The order of the low levels of CH₃⁷⁺ (line with spacings R, 3R/2 and R, R = 1 bohr)

Two electrons move in the continuum around fixed nuclei: C, H(1), H(2) and H(3) lie on a line in that order, with spacings R, 3R/2 and R, where R = 1. In atomic units Ĥ = h₁ + h₂ + 1/r₁₂, with h = −∇²/2 − 6/r_C − 1/r_H(1) − 1/r_H(2) − 1/r_H(3). Energies omit the nuclear repulsion, 1/1 + 6/1 + 1/1.5 + 1/2.5 + 6/2.5 + 6/3.5 ≈ 12.181. The point group is C∞v, of whose rotations about the z axis only multiples of 45° are used to sort the states. Levels are numbered 1¹Σ⁺, 2¹Σ⁺, … in each sector. How much of their order can be proved?

Bounds are rounded outwards (lower ones down, upper ones up). Gaps come from the printed numbers.

The states of h below −2.75 are counted by the eigenvalues above 1 of its Birman–Schwinger kernel. Expanding that in 1540 Sturmians, with a bound on the rest, shows that eigenvalue number 16 is at most 0.965, so there are only 15: 7×σ + 3×π + δ. Gaussian orbitals |i⟩ approximate those, and 3×π + 6×σ + δ more allow for correlation. Bounds on their residuals prove h ≥ Σ eᵢ|i⟩⟨i| − 2.75(1 − P), where P projects on all 29. These are the main ones used below, with their radius about the centre of charge, their mean inverse distance from each kind of centre (which shows where they sit) and their e:

orbital | √⟨r²⟩ | ⟨1/r_C⟩ | ⟨1/r_H(1)⟩ | ⟨1/r_H(2)⟩ | ⟨1/r_H(3)⟩ | e
1σ | 0.826 | 6.00 | 1.00 | 0.40 | 0.29 | −19.694
2σ | 0.761 | 1.46 | 1.77 | 0.54 | 0.35 | −6.925
1π | 1.12 | 1.53 | 0.90 | 0.40 | 0.29 | −6.055
3σ | 1.49 | 1.55 | 0.66 | 0.34 | 0.25 | −5.738
4σ | 1.6 | 0.67 | 0.89 | 1.22 | 0.69 | −4.410
2π | 1.5 | 0.74 | 0.82 | 0.55 | 0.37 | −3.597
5σ | 1.9 | 0.71 | 0.97 | 0.70 | 0.63 | −3.538

Without repulsion a configuration has its bare energy, the sum of its e. A state with an electron outside P is only known to lie above −19.694 − 2.75 = −22.444, a ceiling on every bound from these orbitals. Bazley's projection restores part of the repulsion: by Cauchy–Schwarz, 1/r₁₂ is at least the operator that is (Q r₁₂ Q)⁻¹ on a set Q of configurations and 0 elsewhere, so that replacement lowers every level. Here Q holds all 841 products, and the true Ĥ in the same space gives upper bounds (21 s). Each gap is relative to the level's distance below the one-electron ion at −19.689.

level | leading configuration (uncertified) | its bare energy | lower | upper | gap
1¹Σ⁺ | (1σ)² 99% | −19.694 − 19.694 = −39.388 | −36.041 | −35.776 | 1.6%
1³Σ⁺ | 1σ 2σ 97% | −19.694 − 6.925 = −26.619 | −25.447 | −25.432 | 0.26%
2¹Σ⁺ | 1σ 2σ 96% | −19.694 − 6.925 = −26.619 | −25.316 | −25.275 | 0.73%
1³Π | 1σ 1π 97% | −19.694 − 6.055 = −25.749 | −24.451 | −24.430 | 0.44%
1¹Π | 1σ 1π 96% | −19.694 − 6.055 = −25.749 | −24.333 | −24.289 | 0.96%
2³Σ⁺ | 1σ 3σ 97% | −19.694 − 5.738 = −25.432 | −24.247 | −24.230 | 0.37%
3¹Σ⁺ | 1σ 3σ 95% | −19.694 − 5.738 = −25.432 | −24.094 | −24.046 | 1.1%
3³Σ⁺ | 1σ 4σ 93% | −19.694 − 4.410 = −24.104 | −23.547 | −23.532 | 0.39%
4¹Σ⁺ | 1σ 4σ 90% | −19.694 − 4.410 = −24.104 | −23.521 | −23.500 | 0.55%
2³Π | 1σ 2π 98% | −19.694 − 3.597 = −23.291 | −22.628 | −22.567 | 2.1%
2¹Π | 1σ 2π 97% | −19.694 − 3.597 = −23.291 | −22.611 | −22.538 | 2.6%
4³Σ⁺ | 1σ 5σ 88% | −19.694 − 3.538 = −23.232 | −22.570 | −22.511 | 2.1%
5¹Σ⁺ | 1σ 5σ 93% | −19.694 − 3.538 = −23.232 | −22.548 | −22.480 | 2.4%

The same calculation puts every other level at −22.444 or above, so exactly 5·1 + 2·2 + 4·3 + 2·6 = 33 states lie lower, counting each level's spin and spatial degeneracy. The proved order is 1¹Σ⁺ < 1³Σ⁺ < 2¹Σ⁺ < 1³Π < 1¹Π < 2³Σ⁺ < 3¹Σ⁺ < 3³Σ⁺ < 4¹Σ⁺ < {2³Π, 2¹Π, 4³Σ⁺, 5¹Σ⁺}, with chains of overlapping enclosures in braces. Within braces, 2³Π lies below 5¹Σ⁺.

Separate Temple–Lehmann bounds with correlated Gaussians narrow 1¹Σ⁺ to [−35.7853862, −35.7853751], 1³Σ⁺ to [−25.433914, −25.433332] and 1³Π to [−24.43499, −24.43291].

Where one configuration makes up at least half of both a triplet and a singlet of the same symmetry, the best of these enclosures test Hund's rule. The means are those of the pure configuration in each spin:

configuration | levels | ⟨r₁₂⟩ | ⟨1/r₁₂⟩ | singlet − triplet | lower level
1σ 2σ | 1³Σ⁺, 2¹Σ⁺ | 0.960, 0.927 | 1.24, 1.46 | [0.117332, 0.158914] | triplet
1σ 1π | 1³Π, 1¹Π | 0.876, 0.829 | 1.38, 1.59 | [0.09991, 0.14599] | triplet
1σ 3σ | 2³Σ⁺, 3¹Σ⁺ | 0.962, 0.934 | 1.24, 1.50 | [0.136, 0.201] | triplet
1σ 4σ | 3³Σ⁺, 4¹Σ⁺ | 2.09, 2.08 | 0.614, 0.664 | [0.011, 0.047] | triplet
1σ 2π | 2³Π, 2¹Π | 1.69, 1.69 | 0.723, 0.751 | [−0.044, 0.090] | undecided
1σ 5σ | 4³Σ⁺, 5¹Σ⁺ | 1.95, 1.95 | 0.699, 0.718 | [−0.037, 0.090] | undecided